A renormalized lower bound for the spin-½ XXZ chain

Each site n ∈ ℤ has a spin Sₙ of length ½ (ħ = 1), and

H = Σₙ [SˣₙSˣₙ₊₁ + SʸₙSʸₙ₊₁ − 0.5 SᶻₙSᶻₙ₊₁].

Bound the ground-state energy per site, e, by consistent marginals that a matrix-product tensor compresses.

Bounds are rounded outwards (lower ones down, upper ones up). Gaps come from the printed numbers.

Turning every second spin by π about y makes the summand −SˣₙSˣₙ₊₁ + SʸₙSʸₙ₊₁ + 0.5 SᶻₙSᶻₙ₊₁, and all below is in that frame. Take the matrix-product state with A(↑) = [[−5, −2], [−2, 2]] and A(↓) = [[5, −2], [−2, −2]]. On the entries 11, 12, 22 of a symmetric M, its transfer map M → ΣAMAᵀ is [[50, 0, 8], [0, −12, 0], [8, 0, 8]], with leading eigenvalue 29 + √505 ≈ 51.47. Contracting with the fixed point [[0.845, 0], [0, 0.155]] (shown rounded) on both sides gives ⟨SˣₙSˣₙ₊₁⟩ = 0.2188, ⟨SʸₙSʸₙ₊₁⟩ = −0.0842 and ⟨SᶻₙSᶻₙ₊₁⟩ = 0.0627, so e ≤ −0.2716. Bond dimension χ = 48 gives e ≤ −0.27451. The best product state found has −0.25000, which puts the correlation energy at about 0.02451. Gaps to −0.27451, in brackets below, are fractions of that.

Minimizing the energy over density matrices of a window whose left and right marginals agree gives e ≥ −0.37501 on 2 sites (410%), −0.297 on 3 (92%), −0.297 on 4 (92%), −0.2842 on 5 (40%), −0.2842 on 6 (40%), −0.2799 on 7 (22%) and −0.2799 on 8 (22%), the last in 12 s.

Beyond six sites, keep only ω = (1⊗W⊗1)ρ(1⊗W⊗1)ᵀ, of side 4χ², where W sends the inner spins to the product of their matrices: ↑↑ → [[29, 6], [6, 8]], ↑↓ → [[−21, 14], [−14, 0]], ↓↑ → [[−21, −14], [14, 0]], ↓↓ → [[29, −6], [−6, 8]], and so on. If R and L multiply in one more spin's matrix on the right and on the left, the next length's ω′ ⪰ 0 has tr_right ω′ = (1⊗R)ω(1⊗R)ᵀ and tr_left ω′ = (L⊗1)ω(L⊗1)ᵀ. The state is also averaged over the rotation by π about z and the rotation by π about x, which the six-site ρ must respect. The true state meets all these conditions whatever the tensor, so each entry below is a lower bound on e. A column ends when it stalls, closes the gap or reaches a preset length.

sites | side of ρ | the tensor above | a χ = 3 tensor with energy −0.27384 | a χ = 4 tensor with energy −0.27414
8 | 256 | −0.2799 (22%), 0.1 s | −0.2799 (22%), 0.4 s | −0.2799 (22%), 3 s
12 | 4096 | −0.2777 (13%), 0.2 s | −0.2770 (10%), 1 s | −0.2769 (9.8%), 14 s
16 | 65536 | −0.2772 (11%), 0.3 s | −0.2760 (6.1%), 2 s | −0.2759 (5.7%), 25 s
24 | 2²⁴ | −0.2770 (10%), 0.5 s | −0.27541 (3.7%), 3 s | −0.27522 (2.9%), 43 s
32 | 2³² | −0.2770 (10%), 1 s | −0.27528 (3.1%), 5 s | not run

Compression leaves a gap of 0.00071 at best in this table, 7.6 times smaller than the 0.00539 of eight full sites. A random χ = 2 tensor gives −0.2783 (15%) on 12 sites. Altogether −0.27522 ≤ e ≤ −0.27451. The lower bound comes from the table's entry for 24 sites and χ = 4, and the upper from the state with χ = 48, by separate certificates that are not printed.

uncertified mean, in the turned frame | optimum on 24 sites, χ = 4 | a trial state of large χ
SˣₙSˣₙ₊₁ | 0.1561 | 0.1589
SʸₙSʸₙ₊₁ | −0.1558 | −0.1518
SᶻₙSᶻₙ₊₁ | 0.0733 | 0.0724